Moment bounds for a square of two-orbital ions with four electrons

The cluster has eight orbitals and four electrons, with model parameters in eV:
- ions A, B, C and D: orbitals a and b at ε = 0; U = 5, J = 0.8
Each atom has Σ εᵢnᵢ + U Σ nᵢ↑nᵢ↓, plus Kanamori's (U − 5J/2)nᵢnⱼ − 2J Sᵢ·Sⱼ + J(c†ᵢ↑c†ᵢ↓cⱼ↓cⱼ↑ + h.c.) for each pair of its orbitals. The hopping −t Σσ (c†ᵢσ cⱼσ + h.c.) has t = 0.8 for A(a)–B(a), B(a)–C(a), C(a)–D(a) and A(a)–D(a).

E(S) is this finite model's lowest energy with total spin S. Do high-degree operators on single atoms or bilinears between atoms give the better lower bound?

Bounds are rounded outwards (lower ones down, upper ones up, after a tiny safety margin that can shift even round values). Gaps and percentages come from the printed numbers.

Writing n(s) for n electrons with spin s, the interacting atoms have these lowest energies at and near their fillings:
- A, B, C and D: 0(0) at 0; 1(1/2) at 0; 2(0) at 4.2; 2(1) at 2.6

Without hopping, a lowest state has 1(1/2) on A, 1(1/2) on B, 1(1/2) on C and 1(1/2) on D, at 0. With it, numerical eigenvectors give E(0) ≤ −1.2901, E(1) ≤ −1.1141 and E(2) ≤ −0.7615. For certified lower bounds we minimize ⟨H⟩ over symmetric moments that make ⟨X†Y⟩ positive semidefinite for X and Y in one list for the whole cluster, in a state annihilated by Σnᵢ − 4, by the total Sᶻ − S and S⁺, and by operators that lead to an impossible sector. The list always has 1, c, c† and the bilinears within each atom.

One route adds the bilinears between atoms, which gives the D, Q and G conditions. The other makes each interacting atom's density matrix positive, and adds the spin-½ parts of its cubic operators c†cc and quintic ones c†c†ccc, with adjoints, in which just one orbital, a hopping one, appears an odd number of times. For example, with A's orbitals numbered in order, the commutator of c₁↑ with that atom's energy is 5n₁↓c₁↑ + 2.6n₂↑c₁↑ + 3.4n₂↓c₁↑ − 0.8S⁻₂c₁↓ + 0.8c†₁↓c₂↓c₂↑. Spin dressing adds Sᶻc↑ + S⁻c↓, with an ion's spin and another atom's hopping electron.

constraints | moments for each S | seconds | E(0) ≥ | E(1) ≥ | E(2) ≥ | gap/|E(0)|
atomic density matrices | 30, 53, 53 | 0.2 | −3.201 | −3.201 | −1.601 | 148%
those + cubic | 58, 109, 109 | 0.3 | −1.700 | −1.584 | −0.7616 | 32%
those + cubic + quintic | 118, 229, 229 | 0.8 | −1.586 | −1.438 | −0.7616 | 23%
DQG | 50, 101, 101 | 0.4 | −1.442 | −1.277 | −0.7616 | 12%
DQG + atomic density matrices | 53, 106, 106 | 0.5 | −1.442 | −1.277 | −0.7616 | 12%
both routes | 133, 266, 266 | 1.6 | −1.3571 | −1.256 | −0.7616 | 5.2%
both + spin dressing | 181, 370, 370 | 2.6 | −1.3002 | −1.217 | −0.7616 | 0.78%

For the singlet, which hopping takes down to −1.29 eV, the atomic route leaves 1.9 times the gap that DQG does. The trial states put the triplet 176 meV above the singlet, and the table proves at least 73.1 meV. These are some uncertified optimal moments for S = 0, each rounded on its own, where a hop is Σσ (c†c + h.c.).

mean of | first row | with cubic | DQG | last row | trial state, symmetrized
electrons in A(a) | 0.555 | 0.779 | 0.721 | 0.854 | 0.998
electrons in A(b) | 0.445 | 0.221 | 0.279 | 0.146 | 0.002
spin squared on A | 0.750 | 0.727 | 0.752 | 0.701 | 0.680
hop A(a)–B(a) | 1.000 | 0.804 | 0.698 | 0.687 | 0.684
spin product of A and B | −0.250 | −0.242 | −0.317 | −0.385 | −0.442

Scaling every hopping changes the comparison as follows, leaving out S = 2 (within 1 meV throughout).

S | factor | E(S) ≤ | with cubic | gap | DQG | gap
0 | 0.25 | −0.0968 | −0.1576 | 63% | −0.1288 | 33%
0 | 0.5 | −0.3702 | −0.555 | 50% | −0.4591 | 24%
0 | 2 | −3.8366 | −4.530 | 18% | −3.962 | 3.3%
0 | 4 | −9.7467 | −10.707 | 9.9% | −9.7841 | 0.38%
1 | 0.25 | −0.0783 | −0.1418 | 81% | −0.1046 | 34%
1 | 0.5 | −0.3048 | −0.508 | 67% | −0.3861 | 27%
1 | 2 | −3.5503 | −4.247 | 20% | −3.704 | 4.3%
1 | 4 | −9.4411 | −10.159 | 7.6% | −9.5149 | 0.78%